Which occupied and virtual blocks of T1 and T2 matter: 10 electrons in 7 orbitals of the singlet [N]NC=O with its N1–N2 bond stretched to 2.00 Å

The singlet CH₂N₂O (SMILES [N]NC=O, with its heavy atoms numbered from the left), with its N1–N2 bond stretched from 1.21 to 2.00 Å. It lies in the xy plane. Bond lengths in Å: C–O 1.19. We keep 10 electrons in 7 delocalized RHF/6-31G* orbitals, named by their main parts, and freeze the other 20. Filled in the mean field: 1 = s(N1), 2 = pz(N2) + πz(C–O), 3 = p(N1), 4 = p(O), 5 = pz(N2) − πz(C–O). Empty: 6 = pz(N1), 7 = πz*(C–O).

H = Σ h_pq E_pq + ½ Σ (pq|rs)(E_pq E_rs − δ_qr E_ps), where E_pq = a_p†a_q + b_p†b_q, and a and b annihilate up and down electrons. Our bounds are for this finite model, defined by these rounded integrals, with h_pq = h_qp, (pq|rs) = (qp|rs) = (rs|pq) and all others zero. Repulsion integrals under 6 were replaced by their mean field. All energies are in millihartree.
h11 = −3932, h22 = −3283, h33 = −3466, h44 = −3405, h55 = −3091, h66 = −3482, h77 = −2823, h14 = −7, h25 = 150, h26 = −55, h27 = 190, h56 = −64, h57 = −125, h67 = −32
(11|11) = 709, (11|22) = 158, (11|33) = 668, (11|44) = 135, (11|55) = 218, (11|66) = 669, (11|77) = 165, (22|22) = 471, (22|33) = 166, (22|44) = 488, (22|55) = 386, (22|66) = 173, (22|77) = 471, (33|33) = 692, (33|44) = 143, (33|55) = 224, (33|66) = 624, (33|77) = 172, (44|44) = 713, (44|55) = 348, (44|66) = 147, (44|77) = 451, (55|55) = 470, (55|66) = 236, (55|77) = 374, (66|66) = 695, (66|77) = 180, (77|77) = 528
(13|13) = 136, (16|16) = 134, (24|24) = 19, (25|25) = 136, (26|26) = 6, (27|27) = 113, (34|34) = 9, (36|36) = 35, (45|45) = 10, (47|47) = 11, (56|56) = 21, (57|57) = 74, (67|67) = 10
(11|14) = −14, (11|25) = 46, (11|26) = 17, (11|34) = −48, (11|56) = 70, (11|57) = −23, (11|67) = 44, (22|14) = 8, (22|25) = −78, (22|27) = −20, (22|34) = 29, (22|56) = −40, (22|57) = 45, (22|67) = −30, (33|14) = −9, (33|25) = 46, (33|26) = 15, (33|34) = −49, (33|56) = 63, (33|57) = −24, (33|67) = 40, (44|14) = 11, (44|25) = −163, (44|26) = 16, (44|27) = −93, (44|34) = 51, (44|56) = −38, (44|57) = 111, (44|67) = −39, (55|14) = 6, (55|25) = 56, (55|26) = −17, (55|27) = −45, (55|34) = 12, (55|56) = −47, (55|57) = −46, (66|14) = −9, (66|25) = 49, (66|26) = 17, (66|34) = −43, (66|56) = 71, (66|57) = −25, (66|67) = 45, (77|14) = 8, (77|25) = −57, (77|26) = −11, (77|27) = 41, (77|34) = 25, (77|56) = −37, (77|57) = 29, (77|67) = −34
(12|16) = 6, (13|14) = −12, (15|16) = 20, (16|17) = 10, (24|45) = −13, (24|47) = −12, (25|26) = −21, (25|27) = 37, (25|34) = −19, (25|57) = −94, (25|67) = 25, (26|27) = −14, (26|56) = 6, (26|57) = 16, (27|34) = −9, (27|56) = 10, (27|57) = −33, (34|56) = −9, (34|57) = 12, (34|67) = −7, (45|47) = 9, (56|67) = 7, (57|67) = −17

We want the energy E of the lowest singlet to within 0.5, using only some blocks of the three-index conditions. A block takes each factor from one class of the mean field's orbitals: occupied (o), {1,2,3,4,5}; virtual (v), {6,7}. The variational 2-RDM (two-electron reduced density matrix) lower bound, or bootstrap, is a semidefinite program. Its unknowns are the one- and two-body moments (expectation values), and it minimizes ⟨H⟩ under conditions that the true state meets. The moments that it finds, the minimizer, need not be those of any state. They can be taken real, and averaged over spin rotations and the changes of orbitals' signs that leave H unchanged. We start with the sum rules ⟨N⟩ = 10, ⟨E_pq N⟩ = 10⟨E_pq⟩ and ⟨S²⟩ = 0, and with ⟨O†O⟩ ≥ 0 for every O that removes two electrons (the P condition), adds two (Q) or moves one (G). At each step we try further conditions, shortlist them, and from that list keep the cheapest that meets the target, or else the cheapest that gains at least half as much as the best. A new block can be a matrix of its own, or share one with other blocks, which adds the entries between them. If it joins the last matrix that we kept, we count only the rise in cost.

For orbital 1, say, α1 = a1†a1, β1 = b1†b1, α1′ = 1 − α1, n1 = E11, m1 = 2 − n1, S1 is its spin, and z1 and d1 project on zero and double occupation. A configuration lists the number of electrons in each orbital. The upper bound comes from a truncated configuration-interaction (CI) trial state, here multireference CISD (up to two electrons moved from 2222200 or 2202220), at −20231.98. Its main configurations, with their weights rounded down, are 2222200 76.3%, 2202220 20.4%, 2022202 0.91%, 2222002 0.42%, 2122102 0.31%, 2211220 0.28%. We build several such states with the help of full CI, which is affordable here, and pick one with a small error. Full CI also guides the search, by showing how much is left to gain. Numbers are computed in floating point unless they are called proved. Proved bounds are rounded outwards. Unproved energies and gains can be off by 1 in their last digit, as we round them so that they add up. Working uses the printed numbers, an expectation value given without working uses the unrounded moments, and a 0 may be a small number rounded.

Step 1. P, Q and G give −20235.62, which leaves a gap of 3.64. We show a few of the moments, rounded, in units of 10⁻⁴. We mostly pick ones that differ a lot from the trial state's, or that a test below depends on.
moment | meaning | trial state | minimizer
n6 | electrons in pz(N1) | 4329 | 5416
m3m5 | holes in p(N1) times holes in orbital 5 | 71 | 480
m5n7 | holes in orbital 5 times electrons in πz*(C–O) | 320 | 666
S3·S6 | spin correlation of p(N1) and pz(N1) | 0 | −898
S5·S7 | spin correlation of orbital 5 and πz*(C–O) | −8 | 45
E65 | an electron from orbital 5 to pz(N1) | 215 | 620
E72² | a pair from orbital 2 to πz*(C–O) | −2116 | −2364
Against the trial state, the minimizer changes the terms of H that move no electrons by +3.4. Among the others, it saves most on moving an electron from orbital 5 to pz(N1) (−4.0), then a pair from orbital 2 to πz*(C–O) (−2.8), then a pair from orbital 5 to πz*(C–O) (−2.4).

To find the numbered tests, we scan thousands of simple three-index inequalities at the minimizer, and pick a few that it breaks, favouring short ones with a large estimated gain.

Erdahl's T1 condition is ⟨O†O + OO†⟩ ≥ 0 for any sum O of products of three annihilators. The three-body terms cancel.
(1) This tests the amplitude for moving an electron from orbital 2 to πz*(C–O) with the T1 operators u = a2a5b7, v = a2b5a7 and w = a5a7b7, writing (u,v) for ⟨u†v + vu†⟩.
(u,u) = ⟨α2α5β7 + α2′α5′β7′⟩ = ⟨½ n7 + ¼ m2m5 − ¼ m2n7 − ¼ m5n7 + ⅓ S2·S5 − ⅓ S2·S7 − ⅓ S5·S7⟩ = ½(585) + ¼(178) − ¼(686) − ¼(666) + ⅓(−5) − ⅓(−10) − ⅓(45) ≈ −14.3, which is already impossible
(v,v) = ⟨α2β5α7 + α2′β5′α7′⟩ = ⟨½ n7 + ¼ m2m5 − ¼ m2n7 − ¼ m5n7 − ⅓ S2·S5 + ⅓ S2·S7 − ⅓ S5·S7⟩ = ½(585) + ¼(178) − ¼(686) − ¼(666) − ⅓(−5) + ⅓(−10) − ⅓(45) ≈ −17.7, which is already impossible
(w,w) = ⟨α5α7β7 + α5′α7′β7′⟩ = ⟨½ m5 + d7 − ½ m5n7⟩ = ½(525) + 254 − ½(666) = 183.5
(u,v) = ⟨−a5†b7†b5a7⟩ = ⟨⅔ S5·S7⟩ = ⅔(45) = 30
(u,w) = ⟨a7†a2α5′ − a7†a2β7⟩ = ⟨−½ E72n7 + ⅙ E72m5 + ⅙ E75E52⟩ = −½(−79) + ⅙(19) + ⅙(73) ≈ 55
(v,w) = ⟨−a5†b7†b5a2⟩ = ⟨⅙ E72m5 − ⅓ E75E52⟩ = ⅙(19) − ⅓(73) ≈ −21.2
For O = 2u − 2v − w, (O,O) = 4(−14.3) + 4(−17.7) + 183.5 − 8(30) − 4(55) + 4(−21.2) ≈ −489, which is impossible. The trial state gives 219.

T2 is like T1, but for products of a creator followed by two annihilators.
(2) This tests the amplitude for moving a pair from orbital 5 to pz(N1) with the T2 operators u = b5†a3a6 and v = b6†a3a5.
(u,u) = ⟨α3β5′α6 + α3′β5α6′⟩ = ⟨½ m3 − ¼ m3m5 − ¼ m3n6 + ¼ m5n6 + ⅓ S3·S5 + ⅓ S3·S6 + ⅓ S5·S6⟩ = ½(4995) − ¼(480) − ¼(8764) + ¼(786) + ⅓(−122) + ⅓(−898) + ⅓(−119) ≈ 3.3
(v,v) = ⟨α3α5β6′ + α3′α5′β6⟩ = ⟨1 − ½ m3 − ½ m5 − ½ n6 + ¼ m3m5 + ¼ m3n6 + ¼ m5n6 + ⅓ S3·S5 + ⅓ S3·S6 + ⅓ S5·S6⟩ = 10000 − ½(4995) − ½(525) − ½(5416) + ¼(480) + ¼(8764) + ¼(786) + ⅓(−122) + ⅓(−898) + ⅓(−119) ≈ 6660
(u,v) = ⟨−a6†b6†b5a5⟩ = ⟨−½ E65²⟩ = −½(−1045) = 522.5
For O = 14u − v, (O,O) = 196(3.3) + 6660 − 28(522.5) ≈ −7323, which is impossible. The trial state gives 5860.

A condition's cost is its number of Lagrange multipliers: one for an equation or inequality, and r(r + 1)/2 for each spin block with r rows, which makes 3724 for P, Q and G. Its least eigenvalue is that of its matrix at the current minimizer, in the moments' units, with a row for each distinct product of operators. Its gain is the rise in the bound when we add it and solve again.
condition | cost | least eigenvalue | gain
T1 on ooo | 875 | 6516 | 0.00
T1 on oov | 1485 | −75 | 0.66
T1 on ovv | 225 | −44 | 0.03
T1 on vvv | 3 | 6538 | 0.00
T2 on o†oo | 9150 | −20 | 0.05
T2 on o†ov | 6325 | −69 | 0.53
T2 on o†vv | 225 | 6454 | 0.00
T2 on v†oo | 1485 | 6507 | 0.00
T2 on v†ov | 1030 | −38 | 0.16
T2 on v†vv | 39 | 5.6 | 0.00
We keep T1 on oov, and the gap falls to 2.98.

Step 2.
moment | meaning | trial state | minimizer
d6 | pz(N1) doubly occupied | 2148 | 1939
n6 | electrons in pz(N1) | 4329 | 4908
m5n6 | holes in orbital 5 times electrons in pz(N1) | 100 | 513
S3·S6 | spin correlation of p(N1) and pz(N1) | 0 | −619
E65 | an electron from orbital 5 to pz(N1) | 215 | 536

(3) This tests the amplitude for moving an electron from orbital 5 to pz(N1) with the T1 operators u = a3a6b6, v = a3a5b6 and w = a1b1a3.
(u,u) = ⟨α3α6β6 + α3′α6′β6′⟩ = ⟨½ m3 + d6 − ½ m3n6⟩ = 58
(v,v) = ⟨α3α5β6 + α3′α5′β6′⟩ = ⟨½ n6 + ¼ m3m5 − ¼ m3n6 − ¼ m5n6 + ⅓ S3·S5 − ⅓ S3·S6 − ⅓ S5·S6⟩ = 535
(w,w) = ⟨α1β1α3 + α1′β1′α3′⟩ = ⟨1 − m1 − ½ m3 + z1 + ½ m1m3⟩ = 7667
(u,v) = ⟨−a6†a5α3′ + a6†a5β6⟩ = ⟨½ E65n6 − ⅙ E65m3 − ⅙ E63E35⟩ = −180
(u,w) = ⟨a6†b6†b1a1⟩ = ⟨½ E61²⟩ = −411
(v,w) = ⟨a5†b6†b1a1⟩ = ⟨½ E51E61⟩ = 26
For O = 17u + 5v + w, (O,O) = 289(58) + 25(535) + 7667 + 170(−180) + 34(−411) + 10(26) = −6510, which is impossible. The trial state gives 6289.

(4) This tests the amplitude for moving a pair from orbital 2 to orbital 5 with the T2 operators u = b2†a5a6, v = b5†a2a5 and w = b5†a2a6.
(u,u) = ⟨β2′α5α6 + β2α5′α6′⟩ = ⟨½ m5 − ¼ m2m5 + ¼ m2n6 − ¼ m5n6 + ⅓ S2·S5 + ⅓ S2·S6 + ⅓ S5·S6⟩ = 28
(v,v) = ⟨α2α5β5′ + α2′α5′β5⟩ = ⟨½ m5 − z5 + ⅔ S2·S5⟩ = 47
(w,w) = ⟨α2β5′α6 + α2′β5α6′⟩ = ⟨½ m2 − ¼ m2m5 − ¼ m2n6 + ¼ m5n6 + ⅓ S2·S5 + ⅓ S2·S6 + ⅓ S5·S6⟩ = 196
(u,v) = ⟨a6†b5†b2a2⟩ = ⟨½ E52E62⟩ = −12
(u,w) = ⟨−a5†b5†b2a2⟩ = ⟨−½ E52²⟩ = −103
(v,w) = ⟨−a6†a5α2′ + a6†a5β5′⟩ = ⟨½ E65m5 − ⅙ E65m2 − ⅙ E62E25⟩ = −51
For O = 3u + 2v + 2w, (O,O) = 9(28) + 4(47) + 4(196) + 12(−12) + 12(−103) + 8(−51) = −564, which is impossible. The trial state gives 140.

From here on we list a block on its own only if its least eigenvalue is negative, and among the six lowest for single blocks. We try only a few shared matrices: up to five that add a block to the last matrix that we kept and, from step 3, up to two that pair new blocks of the other type, T1 or T2. Where there are more to choose from, we compare their least eigenvalues, and favour low ones. We solve with 12 conditions, and list 6.
condition | cost | least eigenvalue | gain
T2 on o†oo | 9150 | −3.6 | 0.01
T2 on o†ov | 6325 | −26 | 0.27
T2 on v†ov | 1030 | −8.3 | 0.00
T1 on oov and ooo in one matrix | 3075 | −17 | 0.08
T1 on oov and ovv in one matrix | 1325 | −94 | 0.42
T1 on oov and vvv in one matrix | 103 | −36 | 0.08
The last addition has cut the gain of T2 on v†ov from 0.16 to 0.00. We keep T1 on oov and ovv in one matrix, and the gap falls to 2.56.

Step 3.
moment | meaning | trial state | minimizer
d6 | pz(N1) doubly occupied | 2148 | 1861
S3·S6 | spin correlation of p(N1) and pz(N1) | 0 | −409
S4·S6 | spin correlation of p(O) and pz(N1) | 0 | −72
E65² | a pair from orbital 5 to pz(N1) | −321 | −813
E75² | a pair from orbital 5 to πz*(C–O) | −1460 | −1737

(5) This tests the amplitude for moving a pair from s(N1) to pz(N1) with the T1 operators u = a3a6b6, v = a1b1a3 and w = a3a5b5.
(u,u) = ⟨α3α6β6 + α3′α6′β6′⟩ = ⟨½ m3 + d6 − ½ m3n6⟩ = 37
(v,v) = ⟨α1β1α3 + α1′β1′α3′⟩ = ⟨1 − m1 − ½ m3 + z1 + ½ m1m3⟩ = 7862
(w,w) = ⟨α3α5β5 + α3′α5′β5′⟩ = ⟨1 − ½ m3 − m5 + z5 + ½ m3m5⟩ = 7802
(u,v) = ⟨a6†b6†b1a1⟩ = ⟨½ E61²⟩ = −473
(u,w) = ⟨a6†b6†b5a5⟩ = ⟨½ E65²⟩ = −406
(v,w) = ⟨a5†b5†b1a1⟩ = ⟨½ E51²⟩ = 27
For O = 18u + v + w, (O,O) = 324(37) + 7862 + 7802 + 36(−473) + 36(−406) + 2(27) = −3938, which is impossible. The trial state gives 8122.

(6) This tests the amplitude for moving an electron from pz(N1) to πz*(C–O) with the T2 operators u = b4†a3a6 and v = b4†a3a7.
(u,u) = ⟨α3β4′α6 + α3′β4α6′⟩ = ⟨½ m3 − ¼ m3m4 − ¼ m3n6 + ¼ m4n6 + ⅓ S3·S4 + ⅓ S3·S6 + ⅓ S4·S6⟩ = ½(4213) − ¼(57) − ¼(7860) + ¼(130) + ⅓(−39) + ⅓(−409) + ⅓(−72) ≈ −13.6, which is already impossible
(v,v) = ⟨α3β4′α7 + α3′β4α7′⟩ = ⟨½ m3 − ¼ m3m4 − ¼ m3n7 + ¼ m4n7 + ⅓ S3·S4 + ⅓ S3·S7 + ⅓ S4·S7⟩ = ½(4213) − ¼(57) − ¼(217) + ¼(102) + ⅓(−39) + ⅓(−37) + ⅓(20) ≈ 2045
(u,v) = ⟨−a7†a6α3′ + a7†a6β4′⟩ = ⟨−⅙ E76m3 + ⅓ E76m4 − ⅙ E73E36 − ⅙ E74E46⟩ = −⅙(289) + ⅓(10) − ⅙(319) − ⅙(14) ≈ −100
For O = 19u + v, (O,O) = 361(−13.6) + 2045 + 38(−100) ≈ −6665, which is impossible. The trial state gives 222.

We solve with 12 conditions, and list 7.
condition | cost | least eigenvalue | gain
T2 on o†oo | 9150 | −13 | 0.02
T2 on o†ov | 6325 | −21 | 0.33
T2 on v†ov | 1030 | −10 | 0.02
T1 on oov, ovv and ooo in one matrix | 3925 | −41 | 0.61
T1 on oov, ovv and vvv in one matrix | 143 | −31 | 0.10
T2 on o†ov and v†ov in one matrix | 12355 | −30 | 0.56
T2 on o†vv and v†ov in one matrix | 2155 | −30 | 0.04
We keep T1 on oov, ovv and ooo in one matrix, and the gap falls to 1.95.

Step 4.
moment | meaning | trial state | minimizer
z3 | p(N1) empty | 2102 | 1852
m3m4 | holes in p(N1) times holes in p(O) | 29 | 86
S3·S6 | spin correlation of p(N1) and pz(N1) | 0 | −314
E72² | a pair from orbital 2 to πz*(C–O) | −2116 | −2265
E75² | a pair from orbital 5 to πz*(C–O) | −1460 | −1678
Against the trial state, the minimizer changes the terms of H that move no electrons by +2.21. Among the others, it saves most on moving a pair from orbital 2 to πz*(C–O) (−1.69), then a pair from orbital 5 to πz*(C–O) (−1.62), then an electron from orbital 5 to pz(N1) (−0.90).

(7) This tests the amplitude for moving an electron from orbital 5 to pz(N1) with the T2 operators u = b4†a3a6 and v = b4†a3a5.
(u,u) = ⟨α3β4′α6 + α3′β4α6′⟩ = ⟨½ m3 − ¼ m3m4 − ¼ m3n6 + ¼ m4n6 + ⅓ S3·S4 + ⅓ S3·S6 + ⅓ S4·S6⟩ = ½(4253) − ¼(86) − ¼(8066) + ¼(155) + ⅓(−63) + ⅓(−314) + ⅓(−38) ≈ −11.1, which is already impossible
(v,v) = ⟨α3β4′α5 + α3′β4α5′⟩ = ⟨½ m4 − ¼ m3m4 + ¼ m3m5 − ¼ m4m5 + ⅓ S3·S4 + ⅓ S3·S5 + ⅓ S4·S5⟩ = ½(113) − ¼(86) + ¼(70) − ¼(16) + ⅓(−63) + ⅓(−5) + ⅓(3) ≈ 26.8
(u,v) = ⟨−a6†a5α3′ + a6†a5β4′⟩ = ⟨−⅙ E65m3 + ⅓ E65m4 − ⅙ E63E35 − ⅙ E64E45⟩ = −⅙(−39) + ⅓(−20) − ⅙(50) − ⅙(−6) = −7.5
For O = 3u + v, (O,O) = 9(−11.1) + 26.8 + 6(−7.5) ≈ −118, which is impossible. The trial state gives 51.

We solve with 10 conditions, and list 6.
condition | cost | least eigenvalue | gain
T2 on o†oo | 9150 | −3.9 | 0.01
T2 on o†ov | 6325 | −19 | 0.22
T2 on v†ov | 1030 | −5.8 | 0.01
T1 on oov, ovv, ooo and vvv in one matrix | 223 | −13 | 0.06
T2 on o†oo and o†ov in one matrix | 30475 | −21 | 0.43
T2 on o†ov and v†ov in one matrix | 12355 | −19 | 0.29
We keep T2 on o†ov, and the gap falls to 1.73.

Step 5.
moment | meaning | trial state | minimizer
z3 | p(N1) empty | 2102 | 1826
m1m4 | holes in s(N1) times holes in p(O) | 0 | 51
m4n6 | holes in p(O) times electrons in pz(N1) | 58 | 140
S3·S6 | spin correlation of p(N1) and pz(N1) | 0 | −372
E72² | a pair from orbital 2 to πz*(C–O) | −2116 | −2233

(8) This tests the amplitude for moving a pair from s(N1) to pz(N1) with the T2 operators u = b1†a4a6 and v = b6†a1a4.
(u,u) = ⟨β1′α4α6 + β1α4′α6′⟩ = ⟨½ m4 − ¼ m1m4 + ¼ m1n6 − ¼ m4n6 + ⅓ S1·S4 + ⅓ S1·S6 + ⅓ S4·S6⟩ = ½(86) − ¼(51) + ¼(123) − ¼(140) + ⅓(−2) + ⅓(0) + ⅓(−24) ≈ 17.3
(v,v) = ⟨α1α4β6′ + α1′α4′β6⟩ = ⟨1 − ½ m1 − ½ m4 − ½ n6 + ¼ m1m4 + ¼ m1n6 + ¼ m4n6 + ⅓ S1·S4 + ⅓ S1·S6 + ⅓ S4·S6⟩ = 10000 − ½(62) − ½(86) − ½(4485) + ¼(51) + ¼(123) + ¼(140) + ⅓(−2) + ⅓(0) + ⅓(−24) ≈ 7753
(u,v) = ⟨a6†b6†b1a1⟩ = ⟨½ E61²⟩ = ½(−934) = −467
For O = 17u + v, (O,O) = 289(17.3) + 7753 + 34(−467) ≈ −3125, which is impossible. The trial state gives 412.

We solve with 11 conditions, and list 6.
condition | cost | least eigenvalue | gain
T2 on o†oo | 9150 | −11 | 0.10
T2 on o†ov and o†oo in one matrix | 24150 | −12 | 0.21
T2 on o†ov and o†vv in one matrix | 2475 | −2.6 | 0.01
T2 on o†ov and v†oo in one matrix | 7485 | −17 | 0.19
T2 on o†ov and v†ov in one matrix | 6030 | −6.9 | 0.07
T2 on o†ov and v†vv in one matrix | 939 | −1.2 | 0.01
The last addition has raised the gain of T2 on o†oo from 0.01 to 0.10. We keep T2 on o†ov and v†oo in one matrix, and the gap falls to 1.54.

Step 6.
moment | meaning | trial state | minimizer
z3 | p(N1) empty | 2102 | 1828
S3·S6 | spin correlation of p(N1) and pz(N1) | 0 | −430
E43 | an electron from p(N1) to p(O) | 347 | 387
E72² | a pair from orbital 2 to πz*(C–O) | −2116 | −2230
E43m3 | an electron from p(N1) to p(O), times holes in p(N1) | 344 | 244

(9) This tests the amplitude for moving an electron from p(N1) to p(O) with the T2 operators u = b4†a3a4, v = b3†a3a4 and w = b7†a3a7.
(u,u) = ⟨α3α4β4′ + α3′α4′β4⟩ = ⟨½ m4 − z4 + ⅔ S3·S4⟩ = 12
(v,v) = ⟨α3β3′α4 + α3′β3α4′⟩ = ⟨½ m3 − z3 + ⅔ S3·S4⟩ = 321
(w,w) = ⟨α3α7β7′ + α3′α7′β7⟩ = ⟨½ n7 − d7 + ⅔ S3·S7⟩ = 17
(u,v) = ⟨−b4†b3 + b4†b3α3′ + b4†b3α4′⟩ = ⟨−½ E43 + ½ m4E43 + ½ E43m3⟩ = −68
(u,w) = ⟨−a4†b7†b4a7⟩ = ⟨⅔ S4·S7⟩ = 4
(v,w) = ⟨−a4†b7†b3a7⟩ = ⟨−⅙ E43n7 − ⅓ E73E47⟩ = 2
For O = 5u + v − w, (O,O) = 25(12) + 321 + 17 + 10(−68) − 10(4) − 2(2) = −86, which is impossible. The trial state gives 23.9.

We solve with 9 conditions, and list 5.
condition | cost | least eigenvalue | gain
T2 on o†oo | 9150 | −2.8 | 0.01
T2 on o†ov, v†oo and o†oo in one matrix | 31400 | −9.0 | 0.13
T2 on o†ov, v†oo and o†vv in one matrix | 3575 | −1.9 | 0.01
T2 on o†ov, v†oo and v†ov in one matrix | 8430 | −6.3 | 0.07
T2 on o†ov, v†oo and v†vv in one matrix | 1379 | −10 | 0.36
We keep T2 on o†ov, v†oo and v†vv in one matrix, and the gap falls to 1.18.

Step 7. The unit is now 10⁻⁵.
moment | meaning | trial state | minimizer
S3·S6 | spin correlation of p(N1) and pz(N1) | 0 | −2231
S5·S6 | spin correlation of orbital 5 and pz(N1) | 0 | −340
E43 | an electron from p(N1) to p(O) | 3466 | 3736
E65 | an electron from orbital 5 to pz(N1) | 2151 | 4576
E43m3 | an electron from p(N1) to p(O), times holes in p(N1) | 3441 | 2970
Against the trial state, the minimizer changes the terms of H that move no electrons by +2.31. Among the others, it saves most on moving an electron from orbital 5 to pz(N1) (−1.23), then a pair from orbital 2 to πz*(C–O) (−0.65), then a pair from s(N1) to pz(N1) (−0.54).

(10) This tests the amplitude for moving an electron from p(N1) to p(O) with the T2 operators u = b4†b1a3, v = b3†b1a3 and w = a1†a3a4.
(u,u) = ⟨β1α3β4′ + β1′α3′β4⟩ = ⟨½ m4 + ¼ m1m3 − ¼ m1m4 − ¼ m3m4 − ⅓ S1·S3 − ⅓ S1·S4 + ⅓ S3·S4⟩ = 63
(v,v) = ⟨β1α3β3′ + β1′α3′β3⟩ = ⟨½ m3 − z3 − ⅔ S1·S3⟩ = 1952
(w,w) = ⟨α1′α3α4 + α1α3′α4′⟩ = ⟨½ m1 − ¼ m1m3 − ¼ m1m4 + ¼ m3m4 − ⅓ S1·S3 − ⅓ S1·S4 + ⅓ S3·S4⟩ = 268
(u,v) = ⟨−b4†b3 + b4†b3β1′ + b4†b3α3′⟩ = ⟨−½ E43 + ½ E43m3 + ⅙ E43m1 + ⅙ E41E13⟩ = −385
(u,w) = ⟨−a4†b4†b1a1⟩ = ⟨−½ E41²⟩ = −14
(v,w) = ⟨−a4†b3†b1a1⟩ = ⟨−½ E31E41⟩ = 177
For O = 10u + 2v − w, (O,O) = 100(63) + 4(1952) + 268 + 40(−385) − 20(−14) − 4(177) = −1452, which is impossible. The trial state gives 516.

We solve with 7 conditions, and list 4.
condition | cost | least eigenvalue | gain
T2 on o†oo | 9150 | −15 | 0.01
T2 on o†ov, v†oo, v†vv and o†oo in one matrix | 32500 | −62 | 0.29
T2 on o†ov, v†oo, v†vv and o†vv in one matrix | 3745 | −21 | 0.07
T2 on o†ov, v†oo, v†vv and v†ov in one matrix | 8790 | −66 | 0.41
We keep T2 on o†ov, v†oo, v†vv and v†ov in one matrix, and the gap falls to 0.77.

We stop here, at our limit of seven steps.

T2′ extends T2 by letting each of its two squares add its own single annihilators, on any of the same orbitals, to O.
These seven additions cost 30714, and fall short of the target. Leaving out each matrix in turn would lose 0.09 and 1.18. For comparison, P, Q and G would leave 1.89 with all of T1 at a cost of 6958, or 0.39 with all of T2′ at a cost of 74781.

For the conditions that we kept, the Lagrange multipliers write H as a constant plus terms with nonnegative expectation values (a sum-of-squares certificate, too long to print). Rounding them and the trial state, checking in exact arithmetic and rounding the result outwards proves −20232.76 ≤ E ≤ −20231.98.
Evaluating the certificate in the trial state shows where the remaining gap is, rounded so as to add up: 0.23 in Q, 0.12 in G, 0.09 in T1 on oov, ovv and ooo in one matrix and 0.33 in T2 on o†ov, v†oo, v†vv and v†ov in one matrix. The other condition has under 0.01. Full CI gives −20232.33, so 0.35 of the gap is the trial state's own error.